Raising a lower bound with cutting planes, one fixed square at a time: two N–H σ bonds and one lone pair of chloramine with its N–H3 and N–H4 bonds stretched to 1.90 Å

Chloramine (ClH₂N, SMILES NCl), with its N–H3 and N–H4 bonds stretched from 1.02 to 1.90 Å. We keep 6 electrons in 5 delocalized RHF/def2-SVP orbitals, named by their main parts, and freeze the other 20. Filled in the mean field: 1 = s(N), 2 = σ(N–H3) − σ(N–H4), 3 = σ(N–H3) + σ(N–H4) − s(N). Empty: 4 = σ*(N–H3) + σ*(N–H4), 5 = σ*(N–H3) − σ*(N–H4).

Let a_p and b_p remove an up and a down electron from orbital p, and E_pq = a_p†a_q + b_p†b_q. Then H = Σ h_pq E_pq + ½ Σ (pq|rs) (E_pq E_rs − δ_qr E_ps) is defined by these rounded integrals, with h_pq = h_qp and (pq|rs) = (qp|rs) = (rs|pq). Any others are set to zero. That can drop small repulsion integrals, apart from their mean field, which we add to h. With that and the rounding, this H is only a model of the active space. Energies are in millihartree.
h11 = −3320, h22 = −2409, h33 = −2576, h44 = −2185, h55 = −2297, h13 = 131, h14 = −285, h25 = −592, h34 = −503
(11|11) = 675, (11|22) = 451, (11|33) = 516, (11|44) = 437, (11|55) = 479, (22|22) = 403, (22|33) = 397, (22|44) = 386, (22|55) = 416, (33|33) = 467, (33|44) = 403, (33|55) = 419, (44|44) = 417, (44|55) = 407, (55|55) = 447
(12|12) = 76, (13|13) = 96, (14|14) = 62, (15|15) = 61, (23|23) = 50, (24|24) = 72, (25|25) = 139, (34|34) = 111, (35|35) = 49, (45|45) = 98
(11|13) = −64, (11|14) = 87, (11|25) = 178, (11|34) = 152, (22|14) = 34, (22|25) = 67, (22|34) = 44, (33|13) = −43, (33|14) = 36, (33|25) = 99, (33|34) = 106, (44|13) = 20, (44|14) = 45, (44|25) = 32, (44|34) = 42, (55|13) = −16, (55|14) = 35, (55|25) = 80, (55|34) = 53
(12|15) = 54, (12|23) = 25, (12|24) = −24, (12|35) = −34, (12|45) = 47, (13|14) = 36, (13|25) = −46, (13|34) = −35, (14|25) = 43, (14|34) = 41, (15|23) = −10, (15|24) = 16, (15|35) = −6, (23|24) = −42, (23|35) = −25, (23|45) = 63, (24|35) = 54, (24|45) = −67, (25|34) = 107, (35|45) = −49

E₀ is the lowest energy of this finite-basis H for 6 electrons with total spin 0. ⟨H⟩ is linear in the moments γ_pq = ⟨E_pq⟩ and Γ(pq|rs) = ⟨E_pq E_rs⟩ − δ_qr γ_ps, the spin-free one- and two-electron reduced density matrices (RDMs). As H is real, we can take the state to be real, with γ_pq = γ_qp and Γ(pq|rs) = Γ(rs|pq) = Γ(qp|sr). Minimizing ⟨H⟩ over all values of the moments that meet a chosen set of necessary conditions is a semidefinite program, and gives a lower bound (the variational 2-RDM method, or bootstrap).

Our operators are the excitations E_pq, the triplet excitations M_pq = √6 b_p†a_q, the singlet pairs S_pq = b_q a_p + b_p a_q, the triplet pairs T_pq = √6 a_q a_p, the hole pairs S† and T†, and c_p = √2 a_p and c†. The square roots only clear fractions. Averaging a state over all directions of its spin leaves γ and Γ unchanged, so we always do so, for trial states too. Then γ and Γ determine the averages of our operators' products. Normal ordering gives
⟨M_pq†M_rs⟩ = 3δ_pr γ_qs − Γ(qp|rs) − 2Γ(qs|rp)
⟨S_pq†S_rs⟩ = Γ(pr|qs) + Γ(ps|qr)
For holes, add 2δ_pq w_rs + 2δ_rs w_pq − δ_ps w_rq − δ_rq w_ps to each Γ(pq|rs), where w = δ − γ.

The N-representability conditions that we impose are:
- Sum rules, two for the number of electrons and one for the total spin: Σ γ_pp = 6, Σ_r Γ(pq|rr) = 5γ_pq and Σ_r Γ(pr|rq) = −γ_pq.
- Box bounds: 0 ≤ γ_pp ≤ 2, 0 ≤ Γ(pp|qq) ≤ 4, and any other γ is within ±1 and Γ within ±2.
- ⟨A†A⟩ ≥ 0 for each single operator A above.
- The square O†O has ⟨O†O⟩ ≥ 0 for every real combination O of the operators in a chosen basis, so that their moment matrix ⟨A†B⟩ is positive semidefinite. It has a block for each type of operator, and the constant 1 counts as type E. Complete blocks give the P (S, T), Q (S†, T†) and G (E, M) conditions.

This H is small enough to diagonalize, so we do that first. To make a trial state, we take the main kets of the exact lowest state, and optimize and round their amplitudes. This trial state, which we don't normalize, gives an upper bound. In its kets, pq creates the singlet pair a_p†b_q† + a_q†b_p†, and pp creates a_p†b_p†.
ψ = 100|11 22 33⟩ − 25|11 22 44⟩ − 23|11 33 55⟩ + 18|11 23 45⟩ − 14|11 33 44⟩ + 14|11 44 55⟩ − 10|11 22 55⟩ − 9|11 22 34⟩ + 5|13 22 44⟩ + 3|11 34 55⟩ + 3|12 33 45⟩ − 3|13 44 55⟩ − 3|22 33 44⟩ − 3|22 33 55⟩ + 2|14 22 33⟩
Its energy is U ≈ −10196.731, and its correlation energy, counted from its first ket, is 144. The orbitals hold 1.99, 1.76, 1.74, 0.28 and 0.23 electrons. By the gap we mean U minus the lower bound, and by a gain or loss a rise or fall of the lower bound. We also solve with complete blocks beforehand, and use that bound and E₀ to judge our progress and decide when to stop.

We start with these operators in the basis:
Complete blocks: E
The bound is then −10292.2.

Instead of enlarging the basis, we now add cutting planes: single conditions ⟨O†O⟩ ≥ 0, in which O has up to 5 terms with fixed coefficients. The most violated cut on a few operators is the lowest eigenvector of their moment matrix at the minimizer. We also try 1 − θ times that matrix plus θ times the trial state's, which favours an O that nearly annihilates ψ. The eigenvectors are scaled and rounded to integers.

If the square averages to −v at the minimizer and to s in ψ, then moving the minimizer a fraction v/(v + s) of the way to ψ satisfies the cut. So its gain has the ceiling gap × v/(v + s). At each step we search all the operators, in the basis or not, for small sets that give a violated cut, and shortlist up to ten by cheap estimates that use ψ. We make their cuts for θ = 0, 0.5, 0.8 and 0.95, and discard any that the minimizer satisfies. We try the rest by solving again, and keep the best. Those that we show or work through are picked afterwards: the winner, and a random sample that favours cuts from the same set. Choices are made before rounding, and ties or very near ties are broken arbitrarily. Gains, losses and computed bounds follow from the rounded gaps, so a very small gain or loss shows as zero. Moments, matrix entries, weights and other diagnostics are each rounded from unrounded values, so they can disagree in the last digits, or show as zero when small. Numbers are computed in floating point unless they are called proved. Proved bounds are rounded outwards, and the windows between them come from the printed numbers, as do percentages. By the minimizer we mean the optimal moments, taken near their analytic centre if they aren't unique.

The dual solution is a certificate: it writes ⟨H⟩ as the bound plus nonnegative terms, such as weighted squares. A term's slack is its value in ψ, so the slacks add up to the gap and show where the bound, or ψ, falls short. In a tight certificate, an operator's square can therefore have a large weight only if the operator nearly annihilates ψ. A certificate's split into squares isn't unique, so squares that we quote in different places can come from different splits.

Step 1. The gap is 95.5. We try 18 cuts, and show 7.
The minimizer has Γ(25|25) = −0.85 (−0.41 in ψ; coefficient 139 in ⟨H⟩, counting every term with this moment) and Γ(23|45) = 0.01 (−0.27 in ψ; coefficient 126 in ⟨H⟩). For A = M25, B = M34 and C = M52,
⟨A†A⟩ = 3γ55 − 2Γ(22|55) − Γ(25|52) = 0.002
⟨A†B⟩ = −2Γ(23|45) − Γ(25|43) = −0.41, ⟨B†B⟩ = 3γ44 − 2Γ(33|44) − Γ(34|43) = 0
⟨A†C⟩ = −3Γ(25|25) = 2.54, ⟨B†C⟩ = −2Γ(24|35) − Γ(25|34) = 1.47, ⟨C†C⟩ = 3γ22 − 2Γ(22|55) − Γ(25|52) = 4.47
In ψ, these entries are 0.50; 0.40, 0.53; 1.24, 0.93, 5.07.
θ | O | ⟨O†O⟩ | in ψ | ceiling | gain
0 | 2A + B − C | −10 | 2.4 | 77 | 17.7
0.8 | 3A + B − C | −16 | 3.2 | 80 | 16.4
0.95 | 5A − 2B − C | −6.8 | 3.0 | 66 | 1.2
0.95 | 5 M25 + 5 M34 − 2 M43 − 2 M52 | −148 | 1.1 | 95 | 29.1
0.5 | 5 S55 + 2 S22 + S33 | −30 | 3.6 | 85 | 13.7
0.8 | 2 S22† + 2 S33† + S44† + S55† | −17 | 0.6 | 92 | 24.7
0.5 | 3 S22† + S55† | −7.3 | 1.0 | 84 | 9.1
We keep the square of 5 M25 + 5 M34 − 2 M43 − 2 M52. To see why M25 and M52 go together, note that M25|11 33 55⟩ = −M52|11 22 33⟩. These kets have amplitudes −23 and 100 in ψ, so they cancel in M25 − 0.23 M52. Its square averages to 0.19 in ψ, against 0.50 for M25 alone.

Step 2. The gap is 66.4. We try 15 cuts, and show 7.
The minimizer has Γ(45|45) = −0.23 (0.09 in ψ; coefficient 98 in ⟨H⟩) and Γ(35|35) = −0.74 (−0.18 in ψ; coefficient 49 in ⟨H⟩). For A = S44, B = S55, C = S22 and D = S33,
⟨A†A⟩ = 2Γ(44|44) = 0.19
⟨A†B⟩ = 2Γ(45|45) = −0.46, ⟨B†B⟩ = 2Γ(55|55) = 0
⟨A†C⟩ = 2Γ(24|24) = −1.49, ⟨B†C⟩ = 2Γ(25|25) = −1.03, ⟨C†C⟩ = 2Γ(22|22) = 2.97
⟨A†D⟩ = 2Γ(34|34) = −0.85, ⟨B†D⟩ = 2Γ(35|35) = −1.47, ⟨C†D⟩ = 2Γ(23|23) = −0.52, ⟨D†D⟩ = 2Γ(33|33) = 2.88
In ψ, these entries are 0.33; 0.175, 0.26; −0.46, −0.83, 3.31; −0.85, −0.36, 0.18, 3.26.
θ | O | ⟨O†O⟩ | in ψ | ceiling | gain
0 | 2A + 2B + C + D | −17 | 0.7 | 64 | 9.6
0.8 | 5B + 4A + 2C + 2D | −84 | 1.7 | 65 | 10.3
0.95 | 6B + 5A + 2C + 2D | −110 | 1.1 | 66 | 9.8
0.8 | 2 M24 + 2 M35 − M42 | −12 | 2.3 | 56 | 6.3
0.95 | 3 M24 + 3 M35 − M42 − M53 | −38 | 0.5 | 66 | 9.8
0.5 | 3 M35 + 2 M24 − M53 | −19 | 4.2 | 54 | 5.4
0.8 | 5 S22† + 4 S33† + 2 S44† + 2 S55† | −86 | 1.1 | 66 | 9.7
We keep the square of 5 S55 + 4 S44 + 2 S22 + 2 S33. Note that S44|11 22 44⟩ = S33|11 22 33⟩. These kets have amplitudes −25 and 100 in ψ, so they cancel in S44 + 0.25 S33. Its square averages to 0.11 in ψ, against 0.33 for S44 alone.

Step 3. The gap is 56.1. We try 24 cuts, and show 6.
Slack in each block or other part of the certificate, leaving out any that rounds to zero: single operators 2, E 54.
Terms with most slack, taking at most one from each block: the square of E15 + 0.7 E12 + 0.46 E21 − 0.3 E35 + … with weight 105 has 17.
The minimizer has Γ(24|24) = −0.45 (−0.23 in ψ; coefficient 72 in ⟨H⟩) and Γ(15|15) = −0.35 (−0.05 in ψ; coefficient 61 in ⟨H⟩). For A = S22†, B = S11†, C = S44† and D = S55†,
⟨A†A⟩ = 4 − 4γ22 + 2Γ(22|22) = 0
⟨A†B⟩ = 2Γ(12|12) = −0.05, ⟨B†B⟩ = 4 − 4γ11 + 2Γ(11|11) = 0
⟨A†C⟩ = 2Γ(24|24) = −0.91, ⟨B†C⟩ = 2Γ(14|14) = −0.65, ⟨C†C⟩ = 4 − 4γ44 + 2Γ(44|44) = 3.09
⟨A†D⟩ = 2Γ(25|25) = −0.96, ⟨B†D⟩ = 2Γ(15|15) = −0.70, ⟨C†D⟩ = 2Γ(45|45) = 0.36, ⟨D†D⟩ = 4 − 4γ55 + 2Γ(55|55) = 3.10
In ψ, these entries are 0.29; 0.03, 0.01; −0.46, −0.09, 3.21; −0.83, −0.09, 0.18, 3.34.
θ | O | ⟨O†O⟩ | in ψ | ceiling | gain
0 | 3A + 2B + C + D | −10 | 1.5 | 49 | 5.1
0.8 | 4A + 3B + C + D | −17 | 1.0 | 53 | 5.6
0.95 | 9B + 7A + 2D + C | −66 | 1.6 | 55 | 6.3
0 | 2 S11† + 2 S22† + S55† | −3.9 | 1.1 | 44 | 2.0
0.95 | 22 S11† + S55† | −28 | 2.0 | 52 | 2.6
0.95 | 8 S22† + 2 S55† + S44† | −28 | 1.9 | 53 | 0.5
We keep the square of 9 S11† + 7 S22† + 2 S55† + S44†. Note that S22†|11 33 55⟩ = S55†|11 22 33⟩. These kets have amplitudes −23 and 100 in ψ, so they cancel in S22† + 0.23 S55†. Its square averages to 0.086 in ψ, against 0.29 for S22† alone.

Step 4. The gap is 49.8. We try 22 cuts, and show 7.
The minimizer has Γ(35|35) = −0.49 (−0.18 in ψ; coefficient 49 in ⟨H⟩) and Γ(33|55) = 0.50 (0.27 in ψ). For A = M35, B = M42 and C = M53,
⟨A†A⟩ = 3γ55 − 2Γ(33|55) − Γ(35|53) = 0
⟨A†B⟩ = −Γ(24|35) − 2Γ(25|34) = 1.31, ⟨B†B⟩ = 3γ22 − 2Γ(22|44) − Γ(24|42) = 4.32
⟨A†C⟩ = −3Γ(35|35) = 1.46, ⟨B†C⟩ = −2Γ(23|54) − Γ(24|53) = 0.07, ⟨C†C⟩ = 3γ33 − 2Γ(33|55) − Γ(35|53) = 4.13
In ψ, these entries are 0.289; 0.933, 4.766; 0.542, 0.196, 4.83.
θ | O | ⟨O†O⟩ | in ψ | ceiling | gain
0 | 3A − B − C | −8.0 | 3.7 | 34 | 2.4
0.5 | 4A − B − C | −14 | 2.8 | 42 | 2.6
0.8 | 6A − B − C | −25 | 2.7 | 45 | 2.3
0.95 | 9A − 2B − C | −52 | 4.7 | 46 | 2.2
0 | S11† + S25† | −0.34 | 0.085 | 40 | 3.7
0.5 | 5 S11† + 3 S33† + 2 S25† + S44† + S55† | −17 | 1.5 | 46 | 7.6
0.95 | 8 S23† + 3 S45† | −27 | 0.2 | 49 | 2.4
We keep the square of 5 S11† + 3 S33† + 2 S25† + S44† + S55†. Note that S33†|11 22 44⟩ = S44†|11 22 33⟩. These kets have amplitudes −25 and 100 in ψ, so they cancel in S33† + 0.25 S44†. Its square averages to 0.053 in ψ, against 0.28 for S33† alone.

Step 5. The gap is 42.2. We try 17 cuts, and show 7.
The minimizer has Γ(23|54) = 0.05 (−0.13 in ψ; coefficient 126 in ⟨H⟩) and Γ(25|34) = −0.53 (−0.31 in ψ; coefficient 214 in ⟨H⟩). For A = M24, B = M35 and C = M53,
⟨A†A⟩ = 3γ44 − 2Γ(22|44) − Γ(24|42) = 0.142
⟨A†B⟩ = −2Γ(23|54) − Γ(24|53) = −0.263, ⟨B†B⟩ = 3γ55 − 2Γ(33|55) − Γ(35|53) = 0.18
⟨A†C⟩ = −Γ(24|35) − 2Γ(25|34) = 1.463, ⟨B†C⟩ = −3Γ(35|35) = 0.92, ⟨C†C⟩ = 3γ33 − 2Γ(33|55) − Γ(35|53) = 4.35
In ψ, these entries are 0.34; 0.196, 0.29; 0.933, 0.54, 4.83.
θ | O | ⟨O†O⟩ | in ψ | ceiling | gain
0 | 2A + 2B − C | −6.0 | 3.0 | 28.1 | 2.8
0.5 | 3A + 2B − C | −9.3 | 3.6 | 30 | 2.8
0.8 | 4A + B − C | −8.8 | 3.6 | 30 | 2.1
0.95 | 5 M35 − M24 − M42 | −0.88 | 2.4 | 11.3 | 0.2
0.5 | 3 M24 + 3 M35 − M42 − M53 | −23 | 0.5 | 41 | 5.7
0.8 | 2 S11† + S34† | −0.76 | 0.080 | 38 | 2.0
0 | 2 S23† + S45† | −2.3 | 0.15 | 40 | 4.6
We keep the square of 3 M24 + 3 M35 − M42 − M53. Note that M24|11 23 45⟩ = M53|11 22 33⟩. These kets have amplitudes 18 and 100 in ψ, so they cancel in M24 − 0.18 M53. Its square averages to 0.16 in ψ, against 0.34 for M24 alone.

Step 6. The gap is 36.5. We try 15 cuts, and show 5.
Terms with most slack: the square of E14 + 0.53 E13 + 0.48 E31 − 0.74 + … with weight 85 has 7; the square of M33 with weight 5.2 has 1.8.
The minimizer has Γ(33|34) = −0.27 (−0.15 in ψ; coefficient 212 in ⟨H⟩) and Γ(33|44) = 0.07 (0.19 in ψ). For A = S34†, B = S13† and C = S33†,
⟨A†A⟩ = 2 − γ33 − γ44 + Γ(33|44) + Γ(34|43) = 0
⟨A†B⟩ = −γ14 + Γ(13|34) + Γ(14|33) = 0.15, ⟨B†B⟩ = 2 − γ11 − γ33 + Γ(11|33) + Γ(13|31) = 0
⟨A†C⟩ = −2γ34 + 2Γ(33|34) = −0.445, ⟨B†C⟩ = −2γ13 + 2Γ(13|33) = 0.08, ⟨C†C⟩ = 4 − 4γ33 + 2Γ(33|33) = 0.66
In ψ, these entries are 0.09; −0.016, 0.01; −0.08, 0.05, 0.28.
θ | O | ⟨O†O⟩ | in ψ | ceiling | gain
0 | 2A − B + C | −1.9 | 0.29 | 32 | 3.4
0.8 | 2B − 2A − C | −2.6 | 0.29 | 33 | 4.3
0.95 | 4B − C − A | −2.1 | 0.10 | 35 | 3.1
0.8 | 2 S13† − 2 S34† − S11† − S33† | −3.4 | 0.31 | 33 | 6.4
0 | S11† + S34† | −0.37 | 0.080 | 30 | 2.7
We keep the square of 2 S13† − 2 S34† − S11† − S33†. Since S11† puts an electron into the nearly full s(N), it nearly annihilates ψ, and its square averages to only 0.0054 there.

Step 7. The gap is 30.1. We try 18 cuts, and show 6.
The minimizer has Γ(13|14) = −0.07 (0.00 in ψ; coefficient 72 in ⟨H⟩) and Γ(22|25) = −0.07 (0.02 in ψ; coefficient 134 in ⟨H⟩). For A = S11†, B = S25†, C = S34† and D = S22†,
⟨A†A⟩ = 4 − 4γ11 + 2Γ(11|11) = 0.028
⟨A†B⟩ = 2Γ(12|15) = −0.088, ⟨B†B⟩ = 2 − γ22 − γ55 + Γ(22|55) + Γ(25|52) = 0.04
⟨A†C⟩ = 2Γ(13|14) = −0.146, ⟨B†C⟩ = Γ(23|54) + Γ(24|53) = −0.052, ⟨C†C⟩ = 2 − γ33 − γ44 + Γ(33|44) + Γ(34|43) = 0
⟨A†D⟩ = 2Γ(12|12) = 0.01, ⟨B†D⟩ = −2γ25 + 2Γ(22|25) = −0.24, ⟨C†D⟩ = 2Γ(23|24) = −0.12, ⟨D†D⟩ = 4 − 4γ22 + 2Γ(22|22) = 0.47
In ψ, these entries are 0.0054; 0, 0.08; −0.0081, −0.0652, 0.091; 0.034, 0.016, −0.047, 0.29.
θ | O | ⟨O†O⟩ | in ψ | ceiling | gain
0 | 2A + 2B + 2C + D | −2.9 | 0.42 | 26.3 | 2.9
0.8 | 4A + 4C + 3B + D | −9.1 | 0.72 | 27.9 | 3.3
0.95 | 2A + B + C | −0.89 | 0.030 | 29.1 | 2.5
0.8 | 2 M22 + 2 M33 − 2 M44 − 2 M55 − M25 | −7.7 | 0.67 | 27.7 | 1.6
0.95 | 4 S11† + S34† | −0.72 | 0.11 | 26.1 | 0.1
0.8 | T25† + T34† | −0.51 | 0.040 | 27.9 | 0.8
We keep the square of 4 S11† + 4 S34† + 3 S25† + S22†.

Step 8. The gap is 26.83. We try 19 cuts, and show 6.
Terms with most slack: the square of E15 + 0.9 E12 − 0.57 E24 + 0.5 E54 + … with weight 65 has 5; the square of S11† + 0.6 S33† + 0.4 S25† + 0.2 S44† + … with weight 27 has 1.6.
The minimizer has Γ(44|55) = 0.46 (0.17 in ψ) and Γ(55|55) = 0.24 (0.13 in ψ). For A = M44, B = M55 and C = M25,
⟨A†A⟩ = 3γ44 − 3Γ(44|44) = 0.231
⟨A†B⟩ = −Γ(44|55) − 2Γ(45|54) = −0.319, ⟨B†B⟩ = 3γ55 − 3Γ(55|55) = 0.144
⟨A†C⟩ = −2Γ(24|45) − Γ(25|44) = −0.238, ⟨B†C⟩ = −3Γ(25|55) = −0.188, ⟨C†C⟩ = 3γ55 − 2Γ(22|55) − Γ(25|52) = 0.78
In ψ, these entries are 0.344; −0.3015, 0.3015; −0.095, 0.0244, 0.495.
θ | O | ⟨O†O⟩ | in ψ | ceiling | gain
0 | 2A + 2B + C | −2.0 | 0.38 | 22.5 | 0.52
0.5 | 3A + 3B + C | −4.1 | 0.45 | 24.2 | 0.61
0.95 | 5A + 5B + C | −10 | 0.9 | 24.6 | 0.61
0.5 | 2 M22 + 2 M33 − M25 | −2.4 | 0.46 | 22.5 | 0.80
0.8 | 11 S12† + S45† | −3.5 | 0.19 | 25.4 | 0.60
0.8 | 10 S13† − 3 S22† − 3 S25† − S55† | −9.2 | 1.7 | 22.6 | 1.51
We keep the square of 10 S13† − 3 S22† − 3 S25† − S55†. Since S13† puts an electron into the nearly full s(N), it nearly annihilates ψ, and its square averages to only 0.010 there.

Step 9. The gap is 25.32. We try 19 cuts, and show 9.
Slack by part: single operators 3.2, E 17.4, cuts 4.7.
The minimizer has Γ(13|25) = 0.06 (0.00 in ψ; coefficient −92 in ⟨H⟩) and Γ(33|55) = 0.16 (0.27 in ψ). For A = S12†, B = S35† and C = S45†,
⟨A†A⟩ = 2 − γ11 − γ22 + Γ(11|22) + Γ(12|21) = 0
⟨A†B⟩ = Γ(13|25) + Γ(15|23) = 0.08, ⟨B†B⟩ = 2 − γ33 − γ55 + Γ(33|55) + Γ(35|53) = 0.007
⟨A†C⟩ = Γ(14|25) + Γ(15|24) = −0.24, ⟨B†C⟩ = −γ34 + Γ(34|55) + Γ(35|54) = 0.19, ⟨C†C⟩ = 2 − γ44 − γ55 + Γ(44|55) + Γ(45|54) = 1.82
In ψ, these entries are 0.0068; −0.008, 0.16; −0.1069, 0.103, 1.723.
θ | O | ⟨O†O⟩ | in ψ | ceiling | gain
0 | 4A − 4B + C | −4.1 | 3.0 | 14.6 | 1.41
0.5 | 6A − 3B + C | −5.0 | 1.8 | 18.6 | 1.86
0.8 | 10A − B + C | −5.0 | 0.38 | 23.5 | 1.31
0.95 | 15A + C | −5.4 | 0.05 | 25.1 | 0.64
0.8 | 3 M22 + 3 M33 − M34 | −3.9 | 0.39 | 23.0 | 1.11
0.95 | 3 M44 + 3 M55 − M22 − M33 + M34 | −6.3 | 0.29 | 24.2 | 0.93
0.95 | 4 M44 + 4 M55 + M34 | −6.2 | 0.28 | 24.2 | 0.88
0.8 | 7 S45 − 6 S24 − 6 S35 + 2 S23 + S12 | −15 | 1.4 | 23.2 | 1.69
0.5 | 2 S12† + 2 S23† + S45† | −1.3 | 0.06 | 24.2 | 1.01
We keep the square of 6 S12† − 3 S35† + S45†.

Step 10. The gap is 23.46. We try 17 cuts, and show 7.
The minimizer has Γ(33|33) = 1.71 (1.63 in ψ) and Γ(22|22) = 1.74 (1.65 in ψ). For A = M22, B = M33 and C = M25,
⟨A†A⟩ = 3γ22 − 3Γ(22|22) = 0
⟨A†B⟩ = −Γ(22|33) − 2Γ(23|32) = −0.168, ⟨B†B⟩ = 3γ33 − 3Γ(33|33) = 0
⟨A†C⟩ = 3γ25 − 3Γ(22|25) = 0.13, ⟨B†C⟩ = −2Γ(23|35) − Γ(25|33) = 0.24, ⟨C†C⟩ = 3γ55 − 2Γ(22|55) − Γ(25|52) = 0.71
In ψ, these entries are 0.302; −0.2934, 0.3495; −0.024, 0.098, 0.495.
θ | O | ⟨O†O⟩ | in ψ | ceiling | gain
0 | 2A + 2B − C | −2.1 | 0.46 | 19.2 | 0.80
0.5 | 3A + 3B − C | −4.5 | 0.63 | 20.6 | 0.96
0.95 | 4A + 4B − C | −7.6 | 0.94 | 20.9 | 0.96
0 | 2 M22 + 2 M33 − 2 M44 − 2 M55 − M25 | −7.5 | 0.67 | 21.5 | 0.89
0.5 | M44 + M55 | −0.33 | 0.043 | 20.8 | 0.56
0.8 | 4 S24 + 4 S35 − 4 S45 − S23 | −4.5 | 0.61 | 20.7 | 0.78
0.8 | 3 S23† + S35† + S45† | −1.1 | 0.07 | 22.1 | 0.50
We keep the square of 3 M22 + 3 M33 − M25. The sum M22 + M33 is √6 times the spin-lowering operator of σ(N–H3) − σ(N–H4) and orbital 3 together, whose spins largely cancel: its square averages to 0.064 in ψ, against 0.35 for M33 alone.

Step 11. The gap is 22.50. We try 20 cuts, and show 7.
The minimizer has Γ(23|32) = −1.57 (−1.43 in ψ; coefficient 50 in ⟨H⟩) and Γ(25|34) = −0.49 (−0.31 in ψ; coefficient 214 in ⟨H⟩). For A = S23† and B = S45†,
⟨A†A⟩ = 2 − γ22 − γ33 + Γ(22|33) + Γ(23|32) = 0.14
⟨A†B⟩ = Γ(24|35) + Γ(25|34) = −0.80, ⟨B†B⟩ = 2 − γ44 − γ55 + Γ(44|55) + Γ(45|54) = 1.78
In ψ, these entries are 0.228; −0.622, 1.723.
θ | O | ⟨O†O⟩ | in ψ | ceiling | gain
0 | 3A + B | −1.8 | 0.04 | 22.0 | 0.76
0.8 | 5A + 2B | −5.4 | 0.15 | 21.9 | 0.85
0.95 | 8A + 3B | −13 | 0.2 | 22.2 | 0.83
0.5 | 5 M14 − 3 M13 + 3 M25 − M43 − M52 | −7.5 | 1.0 | 19.9 | 0.42
0.8 | 5 S45 + 2 S23 | −1.3 | 0.33 | 17.9 | 0.03
0.95 | 2 T13† + T14† | −0.093 | 0.0081 | 20.7 | 0.07
0 | T25† + T34† | −0.29 | 0.040 | 19.8 | 0.25
We keep the square of 5 S23† + 2 S45†.

Steps 12 to 19, showing only what we keep:
step | gap | θ | O | ⟨O†O⟩ | in ψ | ceiling | gain
12 | 21.65 | 0.5 | 4 S35 + 3 S24 − 3 S45 − S23 | −4.2 | 0.65 | 18.7 | 0.87
13 | 20.78 | 0.5 | 7 S13† + 4 S14† − 4 S25† + S22† + S44† | −10 | 2.2 | 17.0 | 0.83
14 | 19.95 | 0.8 | 7 S23† + 4 S24† + 4 S35† + 2 S45† | −7.3 | 0.37 | 19.0 | 0.34
15 | 19.61 | 0 | 3 M45 + 2 M23 + 2 M32 + 2 M54 | −5.8 | 2.0 | 14.6 | 0.32
16 | 19.29 | 0.5 | 4 S14† + 4 S33† + 2 S34† + S44† | −3.5 | 1.2 | 14.4 | 0.22
17 | 19.07 | 0.8 | 21 S11† + 8 S22† + 5 S25† + 3 S55† + 2 S44† | −23 | 5.5 | 15.4 | 1.06
18 | 18.01 | 0.8 | 12 S12† + S45† | −3.1 | 0.14 | 17.2 | 0.44
19 | 17.57 | 0.5 | 6 S11† + 5 S34† + 3 S33† + S44† | −2.9 | 3.1 | 8.5 | 0.22

With 19 cuts, the bound is −10214.08 and the gap is 17.35. We stop here to keep the program small. These are the cuts' weights in the final certificate, and what each is now worth:
step | gain when added | weight now | loss if removed now
1 | 29.1 | 0.33 | 11.46
2 | 10.3 | 0.047 | 0.44
3 | 6.3 | 0.005 | 0.00
4 | 7.6 | 1.0 | 9.12
5 | 5.7 | 0.72 | 6.56
6 | 6.4 | 3.5 | 5.60
7 | 3.3 | 0.63 | 2.64
8 | 1.51 | 0.32 | 2.91
9 | 1.86 | 0.34 | 0.55
10 | 0.96 | 0.24 | 0.64
11 | 0.85 | 0 | 0.00
12 | 0.87 | 0.28 | 0.57
13 | 0.83 | 0.14 | 1.17
14 | 0.34 | 0.20 | 1.06
15 | 0.32 | 0.19 | 1.18
16 | 0.22 | 0 | 0.00
17 | 1.06 | 0.10 | 1.49
18 | 0.44 | 0.23 | 0.52
19 | 0.22 | 0.14 | 0.22
Putting the cuts' terms into the basis instead (36 more operators), so that the solver can choose the coefficients, leaves a gap of 9.91.

Completing every block, which gives all of P, Q and G, would leave a gap of 5.86. Adding the T1 and T2 conditions as well, ⟨O†O + OO†⟩ ≥ 0 for every cubic O, would leave 1.149.

The sum-of-squares certificate for the conditions that we chose, rounded to rational numbers and verified in exact arithmetic, proves E₀ ≥ −10214.09.

With the trial state, we have proved −10214.09 ≤ E₀ ≤ −10196.73, a window of 17.36, or 12% of ψ's correlation energy. Our earlier diagonalization gave E₀ ≈ −10197.57, so the lower bound is off by 16.52 and the upper by 0.84.